Testing a trial state with one node for a well between two plateaus

(a) A particle on the line has H = −d²/dx² + V with V = −4 tanh⁴x + (1/4) tanh³x + 60 tanh²x (ħ²/2m = 1). E₀ < E₁ < … are its levels. Put t = tanh x ∈ (−1, 1), so that t′ = 1 − t² and V = −4t⁴ + t³/4 + 60t², which tends to 223/4 on the left and 225/4 on the right. The state ψ = tφ with φ = sech⁷x has as many nodes as the eigenfunction of E₁, and mean energy C. Prove or refute the claim E₁ ≤ C.
(b) A particle on the line has H = −d²/dx² + V with V = −9 tanh⁴x + (1/4) tanh³x + 60 tanh²x (ħ²/2m = 1). Put t = tanh x ∈ (−1, 1), so that t′ = 1 − t² and V = −9t⁴ + t³/4 + 60t², which tends to 203/4 on the left and 205/4 on the right. The rest is as in (a).

Bounds are rounded outwards (lower ones down, upper ones up), and C is rounded towards E₁. Gaps and percentages come from the rounded numbers as printed.

(a) The variational principle covers the trial state only if it is orthogonal to the exact lowest state. Here ψ′/φ = 1 − 8t². Averaging over the normalized φ², (n + 14)⟨tⁿ⁺¹⟩ = n⟨tⁿ⁻¹⟩, so ⟨t²⟩ = 1/15, ⟨t⁴⟩ = 1/85, ⟨t⁵⟩ = 0 and ⟨t⁶⟩ = 1/323. Then
  norm = ⟨t²⟩ = 1/15
  kinetic = ⟨64t⁴ − 16t² + 1⟩ = 64/85 − 16/15 + 1 = 35/51
  potential = ⟨−4t⁶ + t⁵/4 + 60t⁴⟩ = −4/323 + 12/17 = 224/323
so C = (35/51 + 224/323)/(1/15) = 6685/323 > 20.696.

Let ξ = P exp(−∫W dx) have one node. States that vanish at ξ's node form a subspace of codimension one, on which Barta's argument works on each side, so E₁ ≥ inf U with U = Hξ/ξ = V + W′ − W² + (2WP′ − P″)/P. W is chosen to cancel the pole, and primes mean d/dx. Take P = t and W = 149t/25. Then
  2WP′ − P″ = 348t/25 − 348t³/25 = (348/25 − 348t²/25)t
  V + W′ − W² = −4t⁴ + t³/4 + 11574t²/625 + 149/25
  U = −4t⁴ + t³/4 + 2874t²/625 + 497/25
  U − 159/8 = −4t⁴ + t³/4 + 2874t²/625 + 1/200 = t²(t + 1)(17/4 − 4t) + 871t²/2500 + 1/200 ≥ 0
so E₁ ≥ 159/8 = 19.875.

A second Ritz value is always an upper bound. Take φ = sech⁶x and the orthogonal χ = tφ. Matrix elements are taken as (g, Hh) = ∫(g′h′ + Vgh). Averaging over the normalized φ², (n + 12)⟨tⁿ⁺¹⟩ = n⟨tⁿ⁻¹⟩, so ⟨t⟩ = 0, ⟨t²⟩ = 1/13, ⟨t³⟩ = 0, ⟨t⁴⟩ = 1/65, ⟨t⁵⟩ = 0 and ⟨t⁶⟩ = 1/221. Then
  (φ, Hφ) = ⟨−4t⁴ + t³/4 + 96t²⟩ = −4/65 + 96/13 = 476/65
  (φ, Hχ) = ⟨−4t⁵ + t⁴/4 + 102t³ − 6t⟩ = 1/260
  (χ, Hχ) = ⟨−4t⁶ + t⁵/4 + 109t⁴ − 14t² + 1⟩ = −4/221 + 109/65 − 14/13 + 1 = 1748/1105
  ‖χ‖² = ⟨t²⟩ = 1/13
The Ritz values solve (E − 476/65)(E − 1748/85) = 1/5200, so E₀ ≤ 15408/1105 − √((7316/1105)² + 1/5200) < 7.324 and E₁ ≤ 15408/1105 + √((7316/1105)² + 1/5200) < 20.565. That is less than C, so the claim is true here.

So 19.875 ≤ E₁ ≤ 20.565, a gap of 5.2% of the spacing E₁ − E₀ (13.3). Numerically (uncertified) E₁ ≈ 20.5616. On the same scale the lower bound misses it by 5.2%, and the upper by 0.026%.

(b) Here ψ′/φ = 1 − 8t². Averaging over the normalized φ², (n + 14)⟨tⁿ⁺¹⟩ = n⟨tⁿ⁻¹⟩, so ⟨t²⟩ = 1/15, ⟨t⁴⟩ = 1/85, ⟨t⁵⟩ = 0 and ⟨t⁶⟩ = 1/323. Then
  norm = ⟨t²⟩ = 1/15
  kinetic = ⟨64t⁴ − 16t² + 1⟩ = 64/85 − 16/15 + 1 = 35/51
  potential = ⟨−9t⁶ + t⁵/4 + 60t⁴⟩ = −9/323 + 12/17 = 219/323
so C = (35/51 + 219/323)/(1/15) = 6610/323 > 20.4643.

The Rosen–Morse potential V₀ = 1254t²/25 has levels eₙ = 1254/25 − (33/5 − n)² while 33/5 − n > 0, and a continuum from 1254/25. Since
  V − V₀ = −9t⁴ + t³/4 + 246t²/25 = t²(t + 1)(37/4 − 9t) + 59t²/100 ≥ 0
min–max gives E₁ ≥ 94/5.

Take φ = sech⁶x and the orthogonal χ = tφ. Averaging over the normalized φ², (n + 12)⟨tⁿ⁺¹⟩ = n⟨tⁿ⁻¹⟩, so ⟨t⟩ = 0, ⟨t²⟩ = 1/13, ⟨t³⟩ = 0, ⟨t⁴⟩ = 1/65, ⟨t⁵⟩ = 0 and ⟨t⁶⟩ = 1/221. Then
  (φ, Hφ) = ⟨−9t⁴ + t³/4 + 96t²⟩ = −9/65 + 96/13 = 471/65
  (φ, Hχ) = ⟨−9t⁵ + t⁴/4 + 102t³ − 6t⟩ = 1/260
  (χ, Hχ) = ⟨−9t⁶ + t⁵/4 + 109t⁴ − 14t² + 1⟩ = −9/221 + 109/65 − 14/13 + 1 = 1723/1105
  ‖χ‖² = ⟨t²⟩ = 1/13
The Ritz values solve (E − 471/65)(E − 1723/85) = 1/5200, so E₀ ≤ 15203/1105 − √((7196/1105)² + 1/5200) < 7.2462 and E₁ ≤ 15203/1105 + √((7196/1105)² + 1/5200) < 20.2707. That is less than C, so the claim is true here.

So 18.8000 ≤ E₁ ≤ 20.2707, a gap of 11% of the spacing E₁ − E₀ (13.1). Numerically (uncertified) E₁ ≈ 20.26828. On the same scale the lower bound misses it by 11%, and the upper by 0.018%.